Slowest relaxation of a stirred mixture of 4 species

N particles react by
2A ⇌ 2B, k = 1 forward, 4 back
A + C ⇌ A + D, k = 2 forward, 1 back
A + D ⇌ B + C, k = 1 forward, 4 back
C + D ⇌ 2D, k = 2 forward, 1 back
at rates k·nn′/N, or k·n(n − 1)/N for like reactants. Bound the master equation's least nonzero decay rate Δ, over all compositions, as N → ∞.

All bounds are rounded outwards (lower ones down, upper ones up). The percentage width comes from the printed bounds.

Write dp/dt = −Hp/N. Detailed balance holds at A:B:C:D = 2:1:1:2, so H is similar to a sum of positive terms hᵢⱼ, one for each pair of particles. It conserves n(C) + n(D). Two particles: H = [[2,−8], [−2,8]] on AA,BB; H = [[2,−1,0], [−2,2,−4], [0,−1,4]] on AC,AD,BC; H = [[2,−2], [−2,2]] on CD,DD; and H = 0 on any other pair. So a pair term has norm 10.

Upper bounds. The fractions obey a′ = −2a² − ad + 8b² + 4bc, b′ = 2a² + ad − 8b² − 4bc, c′ = −2ac + 2ad − 4bc − 2cd + d², d′ = 2ac − 2ad + 4bc + 2cd − d². Near an equilibrium, linear observables are eigenfunctions up to an error of order 1/√N, so each nonzero eigenvalue x of the linearized dynamics is at least Δ. Among the species present, its matrix is minus the Jacobian. For absent species it is instead minus the rate matrix of one such particle in that background, which counts as lost when a reaction leaves two of them. A search for equilibria with low x gave these examples. By composition A:B:C:D,
0:0:1:0 has [[2,0,0,0], [0,4,0,0], [0,0,0,0], [0,0,0,2]], x(x − 2)²(x − 4) = 0, so Δ ≤ 2.
2:1:0:0 has [[8,−16,0,0], [−8,16,0,0], [0,0,8,−4], [0,0,−8,4]]/3, x²(x − 4)(x − 8) = 0, so Δ ≤ 4.
0:0:1:2 has [[2,−4,0,0], [−2,4,0,0], [0,0,4,−2], [0,0,−4,2]]/3, x²(x − 2)² = 0, so Δ ≤ 2.
2:1:6:12 has [[20,−40,−4,2], [−20,40,4,−2], [−12,24,32,−16], [12,−24,−32,16]]/21, x²(49x² − 252x + 296) = 0, so Δ ≤ (18 − 2√7)/7 ≤ 1.816.
2:1:1:2 has [[5,−10,−2,1], [−5,10,2,−1], [−1,2,6,−3], [1,−2,−6,3]]/3, x²(x² − 8x + 14) = 0, so Δ ≤ 4 − √2 ≤ 2.586.
2:1:2:4 has [[12,−24,−4,2], [−12,24,4,−2], [−4,8,16,−8], [4,−8,−16,8]]/9, x²(9x² − 60x + 88) = 0, so Δ ≤ (10 − 2√3)/3 ≤ 2.179.

Lower bounds. H² sums products of pair terms that coincide (≥ 0), share one particle (T) or are disjoint (R ≥ 0). If T + tR ≥ κH for n particles and some fixed t, averaging over the n-subsets of N particles gives T + tR(n − 3)/(N − 3) ≥ κH(N − 2)/(n − 2). For large N the left side is at most H², so Δ ≥ κ/(n − 2). For n = 3, κ is the least generalized eigenvalue away from the zero mode. On the classes of connected states on which H acts:
AAA,ABB: H = [[6,−8], [−6,8]], T = [[24,−32], [−24,32]], κ = 4
AAB,BBB: H = [[2,−24], [−2,24]], T = [[32,−384], [−32,384]], κ = 16
AAC,AAD,ABC,ABD,BBC,BBD: H = [[6,−2,0,0,−8,0], [−4,6,−4,0,0,−8], [0,−2,6,−1,0,0], [0,0,−2,2,−8,0], [−2,0,0,−1,16,0], [0,−2,0,0,0,8]], T = [[28,−16,4,8,−96,16], [−32,28,−24,4,32,−32], [4,−12,20,−4,0,16], [16,4,−8,4,−96,0], [−24,4,0,−12,160,0], [8,−8,8,0,0,0]], 4κ⁵ − 51κ⁴ + 2κ³ + 1144κ² − 1280κ − 2560 = 0, κ = −4.350
ACC,ACD,ADD,BCC,BCD,BDD: H = [[4,−1,0,0,0,0], [−4,6,−4,−8,0,0], [0,−4,6,0,−4,0], [0,−1,0,8,0,0], [0,0,−2,0,6,−2], [0,0,0,0,−2,2]], T = [[8,−6,4,0,0,0], [−24,40,−32,−64,12,0], [16,−32,32,32,−24,8], [0,−8,4,32,0,0], [0,6,−12,0,20,−8], [0,0,4,0,−8,0]], 2κ⁵ − 23κ⁴ + 50κ³ + 144κ² − 480κ + 192 = 0, κ = −2.720
CCD,CDD,DDD: H = [[4,−2,0], [−4,6,−6], [0,−4,6]], T = [[8,−12,12], [−24,44,−48], [16,−32,36]], κ² − 8κ + 4 = 0, κ = 4 − 2√3
That proves nothing.
For n = 4, t = 1, κ is the least generalized eigenvalue away from the zero mode. On the classes of connected states on which H acts:
AAAA,AABB,BBBB: H = [[12,−8,0], [−12,10,−48], [0,−2,48]], T + R = [[120,−96,384], [−144,192,−2304], [24,−96,1920]], κ² − 50κ + 384 = 0, κ = 25 − √241
AAAB,ABBB: H = [[6,−24], [−6,24]], T + R = [[120,−480], [−120,480]], κ = 20
the 8 states connected to AAAC: κ = −2.599
the 9 states connected to AACC: κ = −1.354
the 8 states connected to ACCC: 26κ⁷ − 1329κ⁶ + 25984κ⁵ − 244916κ⁴ + 1114544κ³ − 1847008κ² − 1387904κ + 4196352 = 0, κ = −1.267
CCCD,CCDD,CDDD,DDDD: H = [[6,−2,0,0], [−6,10,−6,0], [0,−8,12,−12], [0,0,−6,12]], T + R = [[24,−24,12,0], [−72,120,−108,72], [48,−144,216,−240], [0,48,−120,168]], (κ − 8)(κ² − 20κ + 24) = 0, κ = 10 − 2√19
That proves nothing.

Lower bounds on Δ as n grows. Knabe's version uses only the n-particle gap ε and the pair term's norm, and the other columns are κ/(n − 2):
n | largest matrix | gap ε of H ≥ | Knabe (ε − 10)/(n − 2) | t = 0 | t = 1 | t = 100 | seconds
3 | 6 | 1.394 | none | fails (≈ −4.3) | fails (≈ −4.3) | fails (≈ −4.3) | 0.02
4 | 9 | 2.806 | none | fails (≈ −1.9) | fails (≈ −1.3) | 0.118 | 0.03
5 | 12 | 4.238 | none | fails (≈ −0.92) | fails (≈ −0.33) | 0.792 | 0.04
7 | 20 | 7.231 | none | fails (≈ −0.077) | 0.389 | 1.15 | 0.06
10 | 36 | 11.4 | 7/40 | 0.435 | 0.765 | 1.31 | 0.1
15 | 72 | 18.09 | 0.622 | 0.535 | 0.993 | 1.32 | 0.3
25 | 182 | 31.44 | 0.932 | 0.535 | 1.14 | 1.32 | 2

So 1.32 ≤ Δ ≤ 1.816, a width of 27% of the upper bound. A worst state (uncertified) at n = 25, t = 100 has mean composition 64:32:≈0:4%, against 9.5:4.8:28.6:57.1% for the best equilibrium above.